A three-state model of the dipole moment μ_z of thiirene, bounded by hand

Thiirene, C₂H₂S, is the planar ring S–CH–CH, numbered 1 to 3 in that order. The ring atoms lie on a circle in the yz plane, with z pointing from its centre to S1 and numbers increasing from +z towards +y, and outside bonds are radial. Its bonds, and their symmetric copies, are S1–C2 = 1.82, C2–C3 = 1.31 and C–H = 1.09 Å. Take the Coulomb Hamiltonian Ĥ of 4 π electrons (26 more are frozen) in 3 orbitals: π₁² π₂² of Hartree–Fock (RHF) in cc-pVDZ, and the virtual π combination closest to the STO-3G space. A is the dipole moment μ_z, Σqz over all charges q, about the centre of nuclear charge (in D).

Keep only the RHF determinant Φ and the normalized parts π₁ π₂ → π₃² of ĤΦ and π₁² → π₃² of ĤΦ. In that order, rounding defines a finite model. With rows separated by semicolons, the energy above Φ's, in 0.01 Eh, is
H = [0, 10, 9; 10, 97, −18; 9, −18, 99],
and A = −2.23 + 0.1B, with
B = [0, 0, 0; 0, 83, −56; 0, −56, 58].
Enclose ⟨B⟩ in the lowest eigenvector ψ of H, whose eigenvalue is E₀. Bounds are rounded outwards.

The bounds on s² and 2sΔ, and the second proof's energy U, are rounded up before they are used. Widths and the percentage come from the printed numbers.

Without its first row and column, H has Gershgorin discs that start at 97 − 18 = 79 and 99 − 18 = 81. By interlacing, its second eigenvalue is at least β = 79. The discs of B give 0 ≤ B ≤ 139. A trial vector with mean energy U and variance σ² is within an angle of ψ whose sine s obeys s² ≤ σ²/(σ² + (β − U)²). If B has mean b and variance Δ² in it, splitting ψ along and across it gives b − 2sΔ − s²(b − 0) ≤ ⟨B⟩ ≤ b + 2sΔ + s²(139 − b).

Φ itself has U = b = 0, σ² = 10² + 9² = 181 and Δ² = 0. So s² ≤ 181/(181 + 79²) ≈ 0.0282, 2sΔ ≤ 0, and ⟨B⟩ lies in [0.0, 4.0].

First-order perturbation theory gives (1, −10/97, −9/99), and 20 times that rounds to v = (20, −2, −2). Then v·v = 408, Hv = (−38, 42, 18) and Bv = (0, −54, −4), so U = −880/408 ≈ −2.15686, σ² = 3532/408 − U² ≈ 4.0048, b = 116/408 ≈ 0.284 and Δ² = 2932/408 − b² ≈ 7.105. So s² ≤ 4.0048/(4.0048 + 81.157²) ≈ 0.000608, 2sΔ ≤ 0.132, and ⟨B⟩ lies in [0.15, 0.51].

Correcting each entry but the first by its residual over H_ii − U gives (20, −2 − 37.7/99.2, −2 − 13.7/101.2), and 5 times that rounds to v = (100, −12, −11). Then v·v = 10265, Hv = (−219, 34, 27) and Bv = (0, −380, 34), so U = −22605/10265 ≈ −2.20214321, σ² = 49846/10265 − U² ≈ 0.0064835, b = 4186/10265 ≈ 0.408 and Δ² = 145556/10265 − b² ≈ 14.01. So s² ≤ 0.0064835/(0.0064835 + 81.202²) ≈ 9.84×10⁻⁷, 2sΔ ≤ 0.00743, and ⟨B⟩ lies in [0.400, 0.416].

A second proof needs no gap. If H + λB − L is positive, its mean in ψ gives λ⟨B⟩ ≥ L − E₀ ≥ L − U, with U = −2.20214 from the last v. Each L is just under the lowest eigenvalue of H + λB, found numerically, at the best of 12 round λ of each sign. For λ = 0.02 and L = −2.19401 that matrix is [2.19401, 10, 9; 10, 100.85401, −19.12; 9, −19.12, 102.35401]. Eliminating from the last row up, exactly but shown rounded, leaves [1.402639, 11.681224; 11.681224, 97.282343], and finally 1.402639 − 11.681224²/97.282343 ≈ 1×10⁻⁵. All pivots are positive, so ⟨B⟩ ≥ (−2.19401 + 2.20214)/0.02 = 0.4065.

For λ = −0.02 and L = −2.21056 that matrix is [2.21056, 10, 9; 10, 97.55056, −16.88; 9, −16.88, 100.05056]. Eliminating from the last row up, exactly but shown rounded, leaves [1.400969, 11.518432; 11.518432, 94.702656], and finally 1.400969 − 11.518432²/94.702656 ≈ 1×10⁻⁵. All pivots are positive, so ⟨B⟩ ≤ (−2.21056 + 2.20214)/(−0.02) = 0.421.

The second proof's interval is 1.1 times narrower than the first proof's best. Together they put ⟨B⟩ in [0.4065, 0.416], and this model's ⟨A⟩ in [−2.18935, −2.1884] D. Diagonalization (uncertified) gives E₀ = −2.20222, a second eigenvalue of 82.2 against β = 79, and ⟨B⟩ = 0.414, of whose size the width is 2.3%. With all ¹A₁ states of these orbitals, ⟨A⟩ would be −2.22; the bounds cover neither the truncation nor the rounding.